A moment hierarchy for Mn₈Fe₂ as an octagonal bipyramid

Sites 1…8 are Mn²⁺ (s = 5/2); sites 9, 10 are Fe³⁺ (s = 5/2). H = Σ J Sᵢ·Sⱼ over 24 bonds (model values, cm⁻¹):
J = 20 on 1–9, 1–10, 2–9, 2–10, 3–9, 3–10, 4–9, 4–10, 5–9, 5–10, 6–9, 6–10, 7–9, 7–10, 8–9, 8–10
J = 2 on 1–2, 1–8, 2–3, 3–4, 4–5, 5–6, 6–7, 7–8
It has 6.0×10⁷ states and 32 site symmetries. Enclose its ground-state energy E₀.

Bounds are rounded outwards (lower ones down, upper ones up). Gaps and percentages come from the printed bounds.

Luttinger–Tisza. As a matrix, J + diag(μ) ⪰ 0 for μ = 36 on {1…8} and 160 on {9,10}. Then H + ½Σ μSᵢ² is a sum of squares, and E₀ ≥ −½Σ μ s(s+1) = −½(8×36×8.75 + 2×160×8.75) ≥ −2660.0. With s² instead, unentangled states have ⟨H⟩ ≥ −1900.0.

Or split H into solvable pieces and their symmetry images, and add up the minima. S(A) sums the spins on the sites A:
  18 S(9,10)·S(1…8) ≥ −18×5×(20 + 1) = −1890
  0.5 S(1,2,9)² ≥ 0.5×(1/2)×(3/2) = 0.375 [16 images]
Pairs in several pieces get their full J: 2×1 = 2 on 1–2; 18 + 2×1 = 20 on 1–9 (and pairs equivalent by symmetry). Subtract the squares' s(s+1) terms, 24×8.75 = 210. So E₀ ≥ −1890 + 16×0.375 − 210 = −2094. Luttinger–Tisza's optimum would make 18 S(9,10)·S(1…8) ≈ −2520, below its minimum.

From above, couple spins of sizes a and b to c (a ⊗ b → c), step by step. In a coupled state Sᵢ acts as gᵢS(A) (projection theorem), with g = 1 at first. Joining A to B adds the energy K times the product S(A)·S(B), where K = Σ J gᵢgⱼ over the bonds between them:
  Align S(1…8) to 20: g = 1/8, inner bonds 8×2×6.25 = 100.
  Align S(9,10) to 5: g = 1/2.
  S(1…8) with S(9,10), 20 ⊗ 5 → 15: product (240 − 420 − 30)/2 = −105, K = 16×20×(1/8)×(1/2) = 20, energy −2100.
So E₀ ≤ 100 − 2100 = −2000, with S = 15.

Matrix-product states of spin 15 keeping 10 and 11 multiplets (0.7 s) certify E₀ ≤ −1999.999 and −1999.999. From below, minimize ⟨H⟩ over moments that obey ⟨O†O⟩ ≥ 0 for O in a growing span of operators, and two commutator conditions that any ground state meets. Quadratics are Sᵢ·Sⱼ, Sᵢ×Sⱼ and the symmetric traceless tensors SᵢᵃSⱼᵇ (also with i = j). Gaps are relative to the best trial energy, −2000.0:
  the identity and the 10 spins, which is Luttinger–Tisza with the best μ (6 moments, <0.1 s): E₀ ≥ −2660.0, gap 33%
  + quadratics on the 24 bonds (51 moments, <0.1 s): E₀ ≥ −2008.8, gap 0.44%
  + quadratics on all 45 pairs (76 moments, 0.1 s): E₀ ≥ −2000.001, gap <0.001%
  + ⟨[H, Sᵢ·Sⱼ×Sₖ]⟩ = 0 (76 moments, <0.1 s): no gain at this precision
  + ⟨[O†, [H, O]]⟩ ≥ 0 (76 moments, 0.4 s): no gain at this precision
  + Sᵢ(Sⱼ·Sₖ) and Sᵢ·Sⱼ×Sₖ on connected sites (509 moments, 1 s): no gain at this precision
So −200.0001 ≤ E₀/10 ≤ −200.0000. Entanglement gains at least −1900 + 2000 = 100 cm⁻¹, and the enclosure's width, 0.001, is 0.0010% of that.

The quadratics gain 659.999 in reaching −2000.001. That bound falls to −2046.7 (7% of the gain lost) without Sᵢ·Sⱼ, falls to −2454.7 (69% of the gain lost) without Sᵢ×Sⱼ and barely changes without the tensors.

Uncertified mean ⟨Sᵢ·Sⱼ⟩ in the last relaxation (trial state in brackets):
  distance 1: 6.25 (6.25) on 8 pairs like 1–2, −6.56 (−6.56) on 16 pairs like 1–9
  distance 2: 6.25 (6.25) on 8 pairs like 1–3, 6.25 (6.25) on 8 pairs like 1–4, 6.25 (6.25) on 4 pairs like 1–5, 6.25 (6.25) on 9–10
The pieces' gap of 4.7% arises as the trial state's unrounded correlations give 0.5 S(1,2,9)² ≈ 6.2 against 0.375. Any other piece is within 0.01 of its minimum.

With ⟨H⟩ at most the trial energy, quadratics and commutators certify that in any ground state ⟨Sᵢ·Sⱼ⟩, averaged over the 8 pairs like 1–2, is in [6.24, 6.25], out of [−8.75, 6.25]. Likewise 239.9 ≤ S(S+1) ≤ 240.1, so the total spin is 15.